Rydberg blockade on a 16-site patch of the maple-leaf lattice, at detuning Δ = 2

16 atoms sit on a triangular grid of spacing 1 (dots are empty):
   1   2   3
 4   5   6   7
   8   .   9
10  11  12  13
  14  15  16
A radius of 1.3 blockades 30 pairs. No such pair may be doubly excited. In units of half the Rabi frequency, H = −Σ σˣᵢ − Δk on the allowed configurations, where k counts excited atoms and Δ = 2. Bound the lowest energy E₀.

Bounds, including those on Hψ/ψ, ⟨k⟩ and the cliques' levels, are rounded outwards (lower ones down, upper ones up). Widths come from the printed bounds.

Keeping the blockade only inside the cliques {1,4,5}, {2,3}, {6,7,9}, {8,10}, {11,14,15}, {12,13,16} enlarges the space, which can only lower the energy. Each clique is then a superatom whose drive grows as √size, with lowest level −(2 + √(4 + 4×3))/2 = −3 and −(2 + √(4 + 4×2))/2 > −2.733, so E₀ ≥ −4×3 − 2×2.733 = −17.466.

Off-diagonal elements are ≤ 0, so E₀ ≥ min Hψ/ψ for any ψ > 0 (Barta). The N(k) configurations with k excitations leave at most F(k) atoms free to be excited. Take ψ = 1.09ᵏ. Then Hψ/ψ (last column) is lowest for an excited set that leaves the most free:
k | N | such a set | its free atoms | F | −k/1.09 − 2k − 1.09F ≥
0 | 1 | {} | {1…16} | 16 | −17.44
1 | 16 | {1} | {3,6…16} | 12 | −16
2 | 90 | {1,3} | {8…16} | 9 | −15.65
3 | 214 | {1,8,14} | {3,6,7,9,12,13,16} | 7 | −16.39
4 | 205 | {1,3,8,14} | {9,12,13,16} | 4 | −16.03
5 | 58 | {1,3,8,9,14} | {16} | 1 | −15.68
6 | 2 | {1,3,8,9,14,16} | {} | 0 | −17.51
So this ψ gives E₀ ≥ −17.51. From above, ψ = 1.3ᵏ weights the rows by N×1.69ᵏ ≈ 1, 27.0, 257, 1033, 1672, 800, 46.6. The unrounded weights give ⟨k⟩ ≥ 3.807, so E₀ ≤ −(2 + 2/1.3)⟨k⟩ ≤ −13.47.

Now let ψ be any function of k. Barta gives E₀ ≥ −16.09 if every ratio r(k) = ψ(k+1)/ψ(k) has F(k)r(k) ≤ 16.09 − 2k − k/r(k−1). Rounding each down:
  r(0) = 16.09/16 → 1.005
  r(1) = (16.09 − 2 − 1/1.005)/12 → 1.091
  r(2) = (16.09 − 4 − 2/1.091)/9 → 1.139
  r(3) = (16.09 − 6 − 3/1.139)/7 → 1.065
  r(4) = (16.09 − 8 − 4/1.065)/4 → 1.083
  r(5) = (16.09 − 10 − 5/1.083)/1 → 1.473
and finally 16.09 − 12 − 6/1.473 ≈ 0.017 ≥ 0. This is a tridiagonal eigenproblem with squared off-diagonals (k+1)F(k) = 16, 24, 27, 28, 20, 6. Rayleigh's upper bound replaces F(k) by its mean (k+1)N(k+1)/N(k), giving 16, 2²×90/16 ≈ 22.5, 3²×214/90 ≈ 21.4, 4²×205/214 ≈ 15.3, 5²×58/205 ≈ 7.07, 6²×2/58 ≈ 1.24.

Or each excited atom brings its own factor:
atoms | neighbours | factor | true occupation ≈
1, 3, 14, 16 | 1: {2,4,5} | 1.25 | 0.45
4, 7, 10, 13 | 4: {1,5,8} | 1.25 | 0.37
2, 15 | 2: {1,3,5,6} | 1.25 | 0.36
8, 9 | 8: {4,5,10,11} | 1.25 | 0.44
5, 6, 11, 12 | 5: {1,2,4,6,8} | 0.45 | 0.01
Of the 586 configurations, none is worse than the first of these three:
  {1,6,8,12,14} excited, none free: −10 − 3/1.25 − 2/0.45 ≥ −16.845
  none excited, all free: −12×1.25 − 4×0.45 ≥ −16.800
  {2,4,7,10,13,15} excited, none free: −12 − 6/1.25 ≥ −16.800
So E₀ ≥ −16.845, against −17.51 with one factor.

Barta's and Rayleigh's bounds, each optimized separately, with parameters counted after symmetry and widths relative to the 2.6032 that driving provably gains below −12:
  ψ(k), from the two tridiagonal eigenvalues (6 parameters): [−16.0869, −13.6455], 94%
  a factor per excited atom (5 parameters): [−16.8043, −14.5765], 86%
  × a function of k (10 parameters): [−15.6541, −14.5805], 41%
  × a factor per free atom (15 parameters, 0.1 s): [−14.8980, −14.5908], 12%
  × pair factors at distance 2 in the blockade graph (21 parameters, 0.1 s): [−14.8669, −14.5909], 11%
  eigenvector (all 586 configurations): [−14.6033, −14.6032]

Eigenvectors also give E₀ ≥ −13.4205 at Δ = 1.75 and −15.855 at 2.25. By concavity in Δ, the ground state's ⟨k⟩ lies between 4(14.6032 − 13.4205) = 4.7308 and 4(15.855 − 14.6032) = 5.0072.